Charge transfer with four strictly correlated electrons on 5 sites of a triangular lattice

A finite lattice model has four electrons, at most two per site. Along two unit vectors at 60°, the sites are A (1,0), B (0,1), C (1,1), D (0,2), E (1,2):

   A
  B C
   D E

The Coulomb pair energy 36/r is rounded to w = 36, 21, 18 at squared distances r² = 1, 3, 4. A pair on one site has w = 70. For 0 ≤ x ≤ 1 the mean occupations are ρ = A 1.3 − x, B 0.5, C 0.1 + x, D 0.1 + x, E 2 − x. A plan is a mixture of configurations (lists of occupied sites) with these means, and V(x) is the least mean repulsion of any plan.

The pair energies are
   A  B  C  D  E
A 70 36 36 21 18
B    70 36 36 21
C       70 36 36
D          70 36
E             70

Lower bounds. For a potential u on the sites, let c be the least of repulsion minus summed u over the 45 configurations. Averaging over a plan gives V(x) ≥ c + Σ u_i ρ_i(x), a line of slope u_C + u_D − u_A − u_E. Each u below is optimal at the stated x, and a configuration that attains c is in brackets.
1. At x = 0, u = (28, 0, 30, 15, 46) has c = 212 − 148 = 64 (AAEE) and Σuρ = 132.9 − 29x, so V ≥ 196.9 − 29x.
2. At x = 1, u = (0, 18, 67, 67, 67) has c = 183 − 201 = −18 (ACDE) and Σuρ = 156.4 + 67x, so V ≥ 138.4 + 67x.
3. Lines 1 and 2 cross at x ≈ 0.61, where u = (0, 18, 36, 33, 52) has c = 184 − 122 = 62 (ABEE) and Σuρ = 119.9 + 17x, so V ≥ 181.9 + 17x.
4. Lines 1 and 3 cross at x ≈ 0.33, where u = (0, 6, 36, 21, 52) has c = 184 − 110 = 74 (ABEE) and Σuρ = 112.7 + 5x, so V ≥ 186.7 + 5x.
5. Lines 2 and 3 cross at x = 0.87, where u = (0, 18, 51, 48, 67) has c = 183 − 166 = 17 (ACDE) and Σuρ = 152.9 + 32x, so V ≥ 169.9 + 32x.

Upper bounds. At both ends, and wherever the highest line changes, a plan attains it:
x = 0: 0.5 ABEE + 0.3 AAEE + 0.1 ACEE + 0.1 ADEE costs 0.5·184 + 0.3·212 + 0.1·214 + 0.1·199 = 196.9.
Lines 1 and 4, x = 10.2/34 = 0.3: 0.5 ABEE + 0.3 ACDE + 0.1 ACEE + 0.1 ADEE costs 0.5·184 + 0.3·183 + 0.1·214 + 0.1·199 = 188.2.
Lines 4 and 3, x = 4.8/12 = 0.4: 0.4 ABEE + 0.4 ACDE + 0.1 ADEE + 0.1 BCEE costs 0.4·184 + 0.4·183 + 0.1·199 + 0.1·220 = 188.7.
Lines 3 and 5, x = 12/15 = 0.8: 0.4 ACDE + 0.4 BCDE + 0.1 ADEE + 0.1 BCEE costs 0.4·183 + 0.4·201 + 0.1·199 + 0.1·220 = 195.5.
Lines 5 and 2, x = 31.5/35 = 0.9: 0.5 BCDE + 0.4 ACDE + 0.1 CDEE costs 0.5·201 + 0.4·183 + 0.1·250 = 198.7.
x = 1: 0.5 BCDE + 0.3 ACDE + 0.1 CCDE + 0.1 CDDE costs 0.5·201 + 0.3·183 + 0.1·250 + 0.1·250 = 205.4.
Mixing neighbouring plans attains it in between, so V is exact throughout. Its greatest sag below its end-to-end chord is 11.6, and relative to that the largest gap was 112% with 2 lines and 9.1% with 3 or 4.

At a kink two potentials are optimal, so their difference stops a combination of counts n from fluctuating:
x | slope | in every optimal plan
0.3 | −29 → 5 | n(A) = 1
0.4 | 5 → 17 | n(BD) = 1
0.8 | 17 → 32 | n(AB) = 1
0.9 | 32 → 67 | 19n(D) + 16n(C) = 35
For any bias b between 32 and 67, V(x) − bx is least at x = 0.9.